Ising chain, with J₁, J₂, J₃, K and h

An infinite chain has spins σ = ±1. The energy is the sum over i of w = J₁σᵢ₋₁σᵢ + J₂σᵢ₋₂σᵢ + J₃σᵢ₋₃σᵢ + Kσᵢ₋₃σᵢ₋₁σᵢ − hσᵢ. Bound the least energy per site, E₀, over all sequences, for (J₁, J₂, J₃, K, h) = (4, 3, −3, 4, 4) and (2, 4, 2, −3, 3).

A sequence is a walk v → v′ on 8 states, the last three symbols, and w(x) is the cost of appending x. For any function u, u(v′) − u(v) telescopes, so E₀ ≥ min [w + u(v′) − u(v)] over all steps. Any cycle's mean cost is an upper bound, and the best u reaches the minimum mean cycle.

For (4, 3, −3, 4, 4), no step is cheaper than appending + to +−−, so E₀ ≥ −4 − 3 − 3 − 4 − 4 = −18.

v | w(+) | w(−)
+++ | 4 | −4
++− | −12 | 12
+−+ | −2 | 2
+−− | −18 | 18
−++ | 2 | −2
−+− | 2 | −2
−−+ | −4 | 4
−−− | −4 | 4

Write the state as abd. A linear program finds the best polynomial u of each degree.
Karp's algorithm finds the cycle (++−+−−), which gives E₀ ≤ −6. Gaps are relative to the full range of the energy per site, from the minimum to the maximum mean cycle, 10.
Degree 1, 3 coefficients: u = −4a − 3b gives E₀ ≥ −10, a gap of 40%.
Degree 2, 6 coefficients: u = (a + 2b + 9d − 4ab − 5ad − 8bd)/2 gives E₀ ≥ −6. Then no excess Δ = w + u(v′) − u(v) + 6 is negative:

v | u | Δ(+) | Δ(−)
+++ | −5/2 | 10 | 6
++− | 3/2 | 0 | 12
+−+ | 15/2 | 2 | 0
+−− | −9/2 | 0 | 14
−++ | 11/2 | 0 | 0
−+− | −1/2 | 16 | 0
−−+ | 15/2 | 0 | 2
−−− | −29/2 | 24 | 10

Δ vanishes along +−− → −−+ → −++ → ++− → +−+ → −+− → +−−, which repeats (++−+−−), so E₀ = (J₃ − J₁ − J₂ − 2K)/3 = −6. No other cycle ties. A cheapest fault, …(++−+−−) +−− (++−+−−)…, pays 2 on −−+ → −+−. Now vary J₃ alone. As E₀ is concave, certificates at the crossings and limits (not shown) prove the whole table.

a ground state | E₀ | range
(++−) | (3J₃ − 7)/3 | J₃ ≤ −4
(++−+−−) | (J₃ − 15)/3 | −4 ≤ J₃ ≤ −6/5
(+++−+−−) | (−39 − J₃)/7 | −6/5 ≤ J₃ ≤ 3
(+++−−) | (−21 − 3J₃)/5 | 3 ≤ J₃ ≤ 8
(+−) | −1 − J₃ | J₃ ≥ 8

For (2, 4, 2, −3, 3), no step is cheaper than appending + to −−−, so E₀ ≥ −2 − 4 − 2 − 3 − 3 = −14.

v | w(+) | w(−)
+++ | 2 | −2
++− | 4 | −4
+−+ | −6 | 6
+−− | −4 | 4
−++ | 4 | −4
−+− | −6 | 6
−−+ | −4 | 4
−−− | −14 | 14

Karp's algorithm finds the cycle (++−−−), which gives E₀ ≤ −22/5. Gaps are relative to the full range, 92/5.
Degree 1, 3 coefficients: u = a + 3d gives E₀ ≥ −8, a gap of 20%.
Degree 2, 6 coefficients: u = (a + 3d − 7ab − 13ad − 8bd)/5 gives E₀ ≥ −22/5. Then no excess Δ = w + u(v′) − u(v) + 22/5 is negative:

v | u | Δ(+) | Δ(−)
+++ | −24/5 | 32/5 | 48/5
++− | 12/5 | 36/5 | 0
+−+ | 6/5 | 0 | 44/5
+−− | 2 | 8/5 | 0
−++ | 14/5 | 4/5 | 0
−+− | −2/5 | 0 | 64/5
−−+ | 16/5 | 0 | 24/5
−−− | −32/5 | 0 | 92/5

Δ vanishes along −−− → −−+ → −++ → ++− → +−− → −−−, which repeats (++−−−), so E₀ = (J₁ − 3J₂ − 3J₃ + 3K + h)/5 = −22/5. No other cycle ties. A cheapest fault, …(++−−−) ++−−++−−− (++−−−)…, pays 8/5 on +−− → −−+. Now vary K alone.

a ground state | E₀ | range
(++−−−+−) | (7K − 5)/7 | K ≤ −33/7
(++−−−) | (3K − 13)/5 | −33/7 ≤ K ≤ −7/3
(++−−) | −4 | −7/3 ≤ K ≤ 1/3
(+++−−) | (−19 − 3K)/5 | 1/3 ≤ K ≤ 39/7
(+++−+−−) | (−11 − 7K)/7 | K ≥ 39/7